One proton and three neutrons in the 0g9/2 shell with J = 0 and J = 9 pairing: bounds on the lowest I = 3, T = 1 level

One proton and three neutrons occupy one j = 9/2 orbit, a finite basis of 20 states, as in the simplest model of ⁸⁴Nb on a ⁸⁰Zr core. In MeV,
H = −n₀ − n₉,
where n_J counts the pairs of angular momentum J = 0, …, 9 (isospin 1 for even J, 0 for odd). Bound E, the lowest of the seven levels with total spin I = 3 and isospin T = 1.

Bounds are rounded outwards (lower ones down, upper ones up). Gaps and percentages come from the printed numbers.

⟨H⟩ depends only on the mean n_J ≥ 0, so minimizing it under any conditions that every state obeys bounds E from below. There are 4·3/2 = 6 pairs, so E ≥ 6·(−1) = −6. Written as a sum over pairs, T² fixes Y = n₀ + n₂ + n₄ + n₆ + n₈ at T(T + 1)/2 + 3·4·2/8 = 4. Likewise I² fixes X = 2 n₁ + 6 n₂ + 12 n₃ + 20 n₄ + 30 n₅ + 42 n₆ + 56 n₇ + 72 n₈ + 90 n₉ at I(I + 1) + 4·2·j(j + 1) = 12 + 198 = 210. These sum rules give −5.59, at n₀ = 43/12, n₈ = 5/12 and n₉ = 2.

The square of the rank-k multipole operator (k = 2, …, 9) can't be negative. Recoupled into pairs, it is G_k = 4 + 2 Σ R_k(J) n_J ≥ 0, with R_k(J) = −10(−1)^J{9/2 9/2 J; 9/2 9/2 k} (a 6j symbol). The isovector one (k ≥ 1) is G′_k = 12 + 2 (Σ_(J even) − 3 Σ_(J odd)) R_k(J) n_J ≥ 0. The SO(5) quasi-spin Casimir gives n₀ = [(4 − v)(22 − v)/4 + t(t + 1) − 2]/10 at seniority v and reduced isospin t. State counting allows (v, t) = (2, 0) and (4, 1), with n₀ = 4/5 and 0, so n₀ ≤ 4/5.

Of these 18 inequalities the minimum violates six. Each step imposes the violated one that raises the bound most. Only the closest runners-up are named, and bounds come from the unrounded minima.
1. Imposing n₀ ≤ 4/5 gives E ≥ −2.80, at n₀ = 4/5, n₂ = 17/7, n₄ = 27/35 and n₉ = 2. In its place, G₉ (which was −3.2) would give −3.91, G₅ (which was −3.2) would give −4.39 and G₇ (which was −3.2) would give −4.55.
2. G′₁ = 12 − (198 n₀ − 570 n₁ + 174 n₂ − 450 n₃ + 118 n₄ − 234 n₅ + 30 n₆ + 78 n₇ − 90 n₈ + 486 n₉)/99 is −4.61 there. Imposing G′₁ ≥ 0 gives E ≥ −2.48, at n₀ = 4/5, n₁ ≈ 0.324, n₂ = 11/28, n₄ ≈ 2.81 and n₉ ≈ 1.68. In its place, G₉ (which was −0.44) would give −2.74.
Now all 18 hold. The linear program's multipliers give a certificate, in which no term after the first is negative in this sector. Using Σ n_J = 6,
H = −2179/880 + (5/44) n₃ + (7/22) n₅ + (27/44) n₇ + (4/5 − n₀) + (9/128) G′₁ + (95/176) (Y − 4) − (1/352) (X − 210) ≥ −2179/880.
Leaving out one group at a time, the linear program falls to −3.58 without seniority and to −2.74 without the G′_k, and can spare the even-rank G_k or the odd-rank G_k.

Trial states in this sector bound E from above. One of greatest G₂, with n_J ≈ 0.27, 0.39, 1.54, 0.39, 1.06, 0.20, 0.13, 0.02, 1.00, 1.00, gives E ≤ −1.26. The best I = 3, T = 1 vector in 76 determinants (60 ms), with n_J ≈ 0.58, 0.34, 0.89, 0.67, 1.08, 0.05, 0.45, 0.10, 1.00, 0.85, gives E ≤ −1.42. The best vector's excess of 1.06 MeV over −2.48 comes from the certificate's terms (multiplier times value in the unrounded state), led by (9/128)·9.63 for G′₁ (64%), 1·0.221 for (4/5 − n₀) (21%), (5/44)·0.666 for n₃ (7%) and (27/44)·0.0967 for n₇ (6%).

For O of the form a†a†a† (T1) or a†a†a (T2), the three-body terms of O†O + OO† ≥ 0 cancel, which leaves 49 matrix conditions on the n_J, of size ≤ 10. Step 2 violates four, above all T2 at rank 11/2 and isospin 1/2. That one implies −18 n₀ + 126 n₁ + 9 n₂ + 114 n₃ − n₄ + 114 n₅ + 19 n₆ + 45 n₇ + 45 n₈ − 39 n₉ ≥ 0, where step 2 has −38, and this cut alone gains nothing. With all 49, a minimum (uncertified) has n_J ≈ 0.80, 0.44, 1.12, 0.02, 1.54, 0.00, 0.19, 0.00, 0.35, 1.54.
conditions | E ≥ | gap | time
sum rules | −5.59 | 652% | <1 ms
linear program | −2.48 | 166% | 2 ms
+ T1 | −2.48 | 166% | 30 ms
+ T2 | −2.34 | 144% | 0.1 s
Gaps to the upper bound are shares of the 0.64 MeV of binding below −0.78, the mean energy of all T = 1 states. So −2.34 ≤ E ≤ −1.42 MeV, with the lower bound from the T2 row, whose own certificate isn't printed.

Nearby spins have these numbers of levels, two lower bounds and upper bound.
I | levels | linear program | + T1, T2 | E ≤
1 | 4 | −2.45 | −2.29 | −1.18
2 | 4 | −2.66 | −2.51 | −1.58
3 | 7 | −2.48 | −2.34 | −1.42
4 | 6 | −2.70 | −2.56 | −1.81
5 | 8 | −2.53 | −2.40 | −1.50
6 | 7 | −2.77 | −2.62 | −1.88
7 | 8 | −2.61 | −2.48 | −1.50
8 | 6 | −2.85 | −2.71 | −2.06
A further trial vector, of unrestricted spin, puts the lowest T = 1 level at or below −2.11. Run on all 15 possible spins, listed or not, the linear program leaves I ≤ 9 for it, the least bound among the rest being −2.00 at I = 11. Adding T1 and T2 excludes no more.